Sums of squares for the gap of a 4-state chain with a matrix-product ground state

On an infinite chain with the states |0⟩, |1⟩, |2⟩, |3⟩, Ω has amplitudes ⋯A(s₁)A(s₂)⋯, where
A(0) = [[1,−1], [0,0]]
A(1) = [[0,0], [1,0]]
A(2) = [[1,−2], [−2,0]]
A(3) = [[3,1], [1,1]]
In H = Σhᵢ, each h projects 2 adjacent sites on the kernel of their density matrix in Ω. Bound the bulk gap Δ.

All bounds are rounded outwards (lower ones down, upper ones up). The percentage width comes from the printed bounds, as does the factor after “at least”, which is rounded down.

The entries of A(s₁)A(s₂) give the 2-site states that occur in Ω:
(1,1): |00⟩ − |01⟩ + 3|02⟩ + 2|03⟩ + |20⟩ − 2|21⟩ + 5|22⟩ + |23⟩ + 3|30⟩ + |31⟩ + |32⟩ + 10|33⟩
(1,2): −|00⟩ − 2|02⟩ − |20⟩ − 2|22⟩ − |23⟩ − 3|30⟩ − 6|32⟩ + 4|33⟩
(2,1): |10⟩ + |12⟩ + 3|13⟩ − 2|20⟩ − 2|22⟩ − 6|23⟩ + |30⟩ + |31⟩ − |32⟩ + 4|33⟩
(2,2): −|10⟩ − 2|12⟩ + |13⟩ + 2|20⟩ + 4|22⟩ − 2|23⟩ − |30⟩ − 2|32⟩ + 2|33⟩
They span 4 of 16 dimensions. Products of length 1 span all 2×2 matrices and 2 sites have exactly 4 zero-energy states. So on any longer stretch those differ only by their end indices, and Ω is the infinite chain's only one. The range of h, split into the parts P that it does not mix, is the orthogonal complement, spanned by these vectors:
P₁: |11⟩
P₂: |03⟩ + |21⟩; |00⟩ + |01⟩ + |02⟩ + |10⟩ − |30⟩; |00⟩ − |01⟩ − |12⟩ − |20⟩ − |31⟩; 2|01⟩ + |03⟩; 2|00⟩ − |01⟩ − |02⟩; |00⟩ − 2|13⟩ − |23⟩; |00⟩ + |01⟩ − |02⟩ + |12⟩ − |20⟩ + |22⟩ − |31⟩; |01⟩ − 2|10⟩ + |12⟩ + |31⟩; |02⟩ + |03⟩ − 2|20⟩ − |21⟩ + |22⟩ + |31⟩ − |32⟩ − |33⟩; |03⟩ − |10⟩ + |12⟩ + |13⟩ + 2|20⟩ − |21⟩ − |22⟩ − |31⟩; 2|00⟩ + |02⟩ − |10⟩ + |20⟩ + |21⟩ − |22⟩ + |30⟩ − |31⟩ − |32⟩

The transfer map E(X) = ΣA(s)XA(s)ᵀ is [[11,0,0,6], [1,3,5,1], [1,5,3,1], [6,1,1,1]] on X₁₁,X₁₂,X₂₁,X₂₂. From (x + 2)(x − 14)(x² − 6x − 15) = 0 its top eigenvalue is λ = 14, with left eigenvector L = [[38,3], [3,18]] and right R = [[4,1], [1,2]]. The next in modulus is 7.90, so the correlation length is 1.75.

One site has density matrix [[152,9,172,310], [9,72,−138,129], [172,−138,568,−147], [310,129,−147,1924]]/2716. A single mode Σₓe^(ikx)(Oₓ − ⟨O⟩)Ω is orthogonal to Ω, so Δ is at most its energy f/S, where f and S are the Fourier sums over all x of ⟨O₀†HOₓ⟩ and of the connected Cₓ = ⟨O₀†Oₓ⟩. Cₓ and S come from unrounded values. The 9 best distinct bounds from the |s⟩⟨t|, with k the best multiple of π/2 or π/3 for each O:
O | ⟨O⟩ | C₀, C₁, C₂ | f | k | S | Δ ≤
|0⟩⟨0| | 38/679 | 0.0528, 57/65863, 0.00115 | 0.0878 − 0.00952 cos k | 0 | 0.0595 | 1.32
|2⟩⟨0| | 43/679 | 0.0520, 0.00525, 0.00707 | 0.0285 − 0.00414 cos k | 0 | 0.0926 | 0.264
|2⟩⟨1| | −69/1358 | 0.0239, −0.00290, 0.000416 | 0.01841 − 0.0004294 cos k | π | 0.03067 | 0.615
|2⟩⟨2| | 142/679 | 0.165, 0.0543, 0.00805 | 0.132 + 0.0299 cos k | 0 | 0.323 | 0.502
|2⟩⟨3| | −21/388 | 0.705, 0.0304, 0.0585 | 0.4247 − 0.01980 cos k | 0 | 1.011 | 0.401
|3⟩⟨0| | 0.114 | 0.0429, 0.00543, 0.000772 | 0.03000 + 0.01376 cos k | π | 0.03263 | 0.498
|3⟩⟨1| | 0.0475 | 0.0243, 0.00492, 0.00100 | 0.01217 + 0.002367 cos k | 0 | 0.03974 | 0.366
|3⟩⟨2| | −21/388 | 0.206, 0.0304, 0.0585 | 0.1146 − 0.005742 cos k | 0 | 0.5116 | 0.213
|3⟩⟨3| | 481/679 | 0.207, 0.0850, 0.0178 | 0.1443 + 0.07285 cos k | 0 | 0.4749 | 0.458
Optimizing a plane wave of one tensor B that replaces the A's on 1, 2, 3, 4 sites (12, 48, 192, 768 parameters, 3 s) gives Δ ≤ 0.0467, 0.0462, 0.0461, 0.0461 at k = 0.

Lower bounds. Let εₘ be the least nonzero level of m consecutive terms with open ends. Terms more than 1 apart commute, so their products are ≥ 0, and ‖h‖ ≤ 1. Squaring the block and adding its translates, as Knabe did, then gives Δ ≥ (mεₘ − 1)/(m − 1), which no length below makes positive. More flexibly, a semidefinite program makes Σᵢⱼhᵢhⱼ/(m − |i − j|) − γΣhᵢ/m + Y⊗1 − 1⊗Y ≥ 0 on the block, where Y acts on the excited states of m − 1 terms, within each class of strings that they connect. Over all translates Y cancels and only distant products are missing, so H² ≥ γH and Δ ≥ γ.
m | largest matrix | εₘ ≥ | unknowns in Y | γ | seconds
2 | 63 | 0.1677 | 67 | 0.0312 | 0.06
3 | 255 | 0.1205 | 1771 | 0.0405 | 5

What mattered at m = 3. Each version of that inequality is limited by a worst block state (uncertified), whose products at distance 0, 1, … add up to about the best γ, in units of its energy. With Y = 0 it has 26, 50, 24% of its energy on successive terms, whereas Y forces equal shares.
version | % of its energy in the leading parts of h | products by distance | γ
Y = 0 | P₂: 98, P₁: 2 | 1.000, −1.319, 0.001 | none
no products beyond distance 1 | P₂: 98, P₁: 2 | 1.0000, −0.9645 | 0.0355
full | P₂: 99, P₁: 1 | 1.0000, −0.9613, 0.0018 | 0.0405
The best trial state puts 1, 99% of its energy in P₁, P₂.

So 0.0405 ≤ Δ ≤ 0.0461, a width of 12% of the upper bound. The level ε₃ exceeds Δ by a factor of at least 2.6. A ring of 7 sites has gap 0.0451 (uncertified).